Moment bounds for ions of spin 1/2 and 3/2 joined by a ligand at 150°

The cluster has six orbitals and eight electrons, with model parameters in eV:
- ion A: orbital d₁ at ε = −4; U = 8
- ligand L: orbitals x and y at ε = −6; U = 4, J = 1.2
- ion B: orbitals d₁, d₂ and d₃ at ε = −16; U = 8, J = 1
Each atom has Σ εᵢnᵢ + U Σ nᵢ↑nᵢ↓, plus Kanamori's (U − 5J/2)nᵢnⱼ − 2J Sᵢ·Sⱼ + J(c†ᵢ↑c†ᵢ↓cⱼ↓cⱼ↑ + h.c.) for each pair of its orbitals. The hopping −t Σσ (c†ᵢσ cⱼσ + h.c.) has t = 0.77 for A(d₁)–L(x); t = −0.77 for B(d₁)–L(x); t = 0.21 for A(d₁)–L(y) and B(d₁)–L(y).

E(S) is this finite model's lowest energy with total spin S, measured from −49 eV, the rounded minimum without hopping. Do high-degree operators on single atoms or bilinears between atoms give the better lower bound?

Bounds are rounded outwards (lower ones down, upper ones up). Gaps and percentages come from the printed numbers, and those marked ≤ are rounded up.

Writing n(s) for n electrons with spin s, the interacting atoms have these lowest energies at and near their fillings:
- A: 0(0) at 0; 1(1/2) at −4; 2(0) at 0
- L: 2(0) at −9.2; 2(1) at −11.6; 3(1/2) at −12; 4(0) at −12
- B: 2(0) at −25; 2(1) at −27; 3(1/2) at −30; 3(3/2) at −33; 4(0) at −27; 4(1) at −29

Without hopping, a lowest state has 1(1/2) on A, 4(0) on L and 3(3/2) on B, at −4 − 12 − 33. With it, numerical eigenvectors give E(0) ≤ 2.4122, E(1) ≤ −0.31059 and E(2) ≤ −0.29903. For certified lower bounds we minimize ⟨H⟩ over symmetric moments that make ⟨X†Y⟩ positive semidefinite for X and Y in one list for the whole cluster, in a state annihilated by Σnᵢ − 8, by the total Sᶻ − S and S⁺, and by operators that lead to an impossible sector. The list always has 1, c, c† and the bilinears within each atom.

One route adds the bilinears between atoms, which gives the D, Q and G conditions. The other makes each interacting atom's density matrix positive, and adds the spin-½ parts of its cubic operators c†cc and quintic ones c†c†ccc, with adjoints, in which just one orbital, a hopping one, appears an odd number of times. For example, with L's orbitals numbered in order, the commutator of c₁↑ with that atom's energy is −6c₁↑ + 4n₁↓c₁↑ + 0.4n₂↑c₁↑ + 1.6n₂↓c₁↑ − 1.2S⁻₂c₁↓ + 1.2c†₁↓c₂↓c₂↑. Spin dressing adds Sᶻc↑ + S⁻c↓, with an ion's spin and another atom's hopping electron.

constraints | moments for each S | seconds | E(1) ≥ | E(2) ≥ | gap/|E(1)|
atomic density matrices | 165, 165 | 0.5 | −0.465 | −0.29917 | 50%
those + cubic | 315, 315 | 1.1 | −0.3186 | −0.29904 | 2.6%
those + cubic + quintic | 827, 827 | 6.4 | −0.3179 | −0.29904 | 2.4%
DQG | 278, 278 | 0.5 | −0.31060 | −0.29904 | ≤0.01%
DQG + atomic density matrices | 323, 323 | 1.3 | −0.31060 | −0.29904 | ≤0.01%
both routes | 923, 923 | 8.9 | −0.31060 | −0.29904 | ≤0.01%
both + spin dressing | 1227, 1227 | 18 | −0.31060 | −0.29904 | ≤0.01%

For the triplet, which hopping takes down to −0.311 eV, DQG ends within 0.01 meV, while the atomic route leaves 7.31 meV. The trial states put the quintet 11.56 meV above the triplet, and the table proves at least 11.55 meV. These are some uncertified optimal moments for S = 1, each rounded on its own, where a hop is Σσ (c†c + h.c.).

mean of | first row | with cubic | DQG | last row | trial state, symmetrized
electrons in A(d₁) | 1.000 | 1.031 | 1.036 | 1.036 | 1.036
electrons in L(x) | 1.889 | 1.927 | 1.933 | 1.933 | 1.933
electrons in L(y) | 1.998 | 1.995 | 1.995 | 1.995 | 1.995
electrons in B(d₁) | 1.000 | 1.042 | 1.036 | 1.036 | 1.036
electrons in B(d₂) | 1.056 | 1.002 | 1.000 | 1.000 | 1.000
spin squared on A | 0.750 | 0.726 | 0.723 | 0.723 | 0.723
spin squared on B | 3.542 | 3.666 | 3.686 | 3.686 | 3.686
hop A(d₁)–L(x) | 0.597 | 0.392 | 0.369 | 0.369 | 0.369
hop A(d₁)–L(y) | 0.047 | 0.096 | 0.092 | 0.092 | 0.092
hop L(x)–B(d₁) | −0.585 | −0.381 | −0.369 | −0.369 | −0.369
hop L(y)–B(d₁) | 0.044 | 0.093 | 0.092 | 0.092 | 0.092
spin product of A and B | −1.112 | −1.180 | −1.189 | −1.189 | −1.189

Scaling every hopping changes the comparison as follows, leaving out S = 2 (within 1 meV throughout).

S | factor | E(S) ≤ | with cubic | gap | DQG | gap
1 | 0.25 | −0.019872 | −0.019911 | 0.20% | −0.019874 | ≤0.02%
1 | 0.5 | −0.079098 | −0.07968 | 0.74% | −0.079100 | ≤0.01%
1 | 2 | −1.17103 | −1.2430 | 6.1% | −1.17105 | ≤0.01%
1 | 4 | −4.04826 | −4.291 | 6.0% | −4.04827 | ≤0.01%